Seven quantum particles joined as a network of 15 bonds: bounds from springs

Seven distinguishable particles of mass 1 move in the two-dimensional continuum at zero total momentum. They are bonded along 14, 15, 16, 17, 24, 25, 26, 27, 34, 35, 46, 47, 56, 57, 67, and H = Σpᵢ²/2mᵢ + Σ_bonds v(r), with ħ = 1. Bound the ground-state energy E for v = −1/r and v = r⁴.

Bounds are rounded outwards (lower ones down, upper ones up), and the constants in their formulas in the safe direction. Percentages come from the printed numbers.

If the kinetic energy is at least Σap², with each p conjugate to its bond, then E is at least the sum of the lowest levels e(a) of ap² + v. The naive split divides each particle's 1/2m equally among its bonds. Any springs kr²/2 on the bonds give a split that wastes nothing: if their ground state has ⟨r²⟩ = D on a bond, then a = kD²/2 and p = Σₗ⟨rₗ·r⟩pₗ/⟨r²⟩ (optimized Hall–Post). In the tables D, a and e are rounded down in turn, and sums count each bond of a row. For k = 1 the normal modes' z = ω² solve (z − 2)(z − 4)(z − 5)(z − 6)²(z − 7) = 0, and are 2, 4, 5, 6, 6, 7, so Σω = ΣD ≈ 13.2.
bonds | naive a | D | a
14, 15, 24, 25 | 1/8 + 1/10 = 9/40 | 0.87559 | 0.38332
16, 17, 26, 27 | 1/8 + 1/10 = 9/40 | 0.86237 | 0.37184
34, 35 | 1/4 + 1/10 = 7/20 | 1.05386 | 0.55531
46, 47, 56, 57 | 1/10 + 1/10 = 1/5 | 0.82972 | 0.34421
67 | 1/10 + 1/10 = 1/5 | 0.81649 | 0.33332

For v = −1/r, scaling gives e(a) = −1/a. The best springs obey k ∝ 1/D^(3/2), solved by iteration (0.06 s) and rounded.
bond | naive e | e at k = 1 | tuned k | D | a | e
14 (×4) | −4.445 | −2.609 | 0.82 | 0.9641 | 0.3810 | −2.625
16 (×4) | −4.445 | −2.690 | 0.88 | 0.9186 | 0.3712 | −2.694
34 (×2) | −2.858 | −1.801 | 0.41 | 1.5321 | 0.4812 | −2.079
46 (×4) | −5.000 | −2.906 | 0.92 | 0.8919 | 0.3659 | −2.733
67 | −5.000 | −3.001 | 1 | 0.8451 | 0.3570 | −2.802
Summing over bonds gives E ≥ −66.276 (naive), −39.423 (k = 1) and −39.168 (tuned k). Parabolas α + 2.76 kr²/2 that touch v lie above it, so envelope theory gives Σα + Σω ≤ −29.358 + 11.780 × √2.76, and E ≤ −9.787. A Gaussian with variances sD has ⟨H⟩ ≤ 2.9450/s − 19.032/√s, so E ≤ −30.748 at s = 0.0958. Write it as exp(−ρ²/4s). Any function of this hyperradius ρ sees at most −0.98167∇² − 61.705/ρ in 12 dimensions, the operator that reproduces those terms, so E ≤ −32.054.
Thus −39.168 ≤ E ≤ −32.054. Relative to the best upper bound, the three splits fall short by 107%, 23% and 22%, and the envelope misses by 69%. Tuning the springs closes 3% of the gap left at k = 1.

For v = r⁴, scaling gives e(a) ≥ 2.34482 a^(2/3). The best springs obey k ∝ D, solved by iteration (0.06 s) and rounded.
bond | naive e | e at k = 1 | tuned k | D | a | e
14 (×4) | 0.867 | 1.23732 | 0.88 | 0.93452 | 0.38426 | 1.23934
16 (×4) | 0.867 | 1.21249 | 0.87 | 0.92765 | 0.37433 | 1.21790
34 (×2) | 1.164 | 1.58416 | 1 | 1.06978 | 0.57221 | 1.61614
46 (×4) | 0.801 | 1.15166 | 0.84 | 0.89407 | 0.33573 | 1.13266
67 | 0.801 | 1.12724 | 0.83 | 0.88735 | 0.32676 | 1.11240
Summing over bonds gives E ≥ 13.269 (naive), 18.70144 (k = 1) and 18.70428 (tuned k). Parabolas α + 2.63 kr²/2 that touch v lie below it, so envelope theory gives Σα + Σω ≥ −5.031 + 12.397 × √2.63, and E ≥ 15.073. A Gaussian with variances sD has ⟨H⟩ ≤ 3.0995/s + 105.68 s², so E ≤ 18.995 at s = 0.245. Functions of its hyperradius see at most −1.0332∇² + 0.62905 ρ⁴ in 12 dimensions, so E ≤ 18.907.
Thus 18.70428 ≤ E ≤ 18.907. Relative to the best upper bound, the three splits fall short by 30%, 1.1% and 1.1%, and the envelope misses by 20%. Tuning the springs closes 1% of the gap left at k = 1.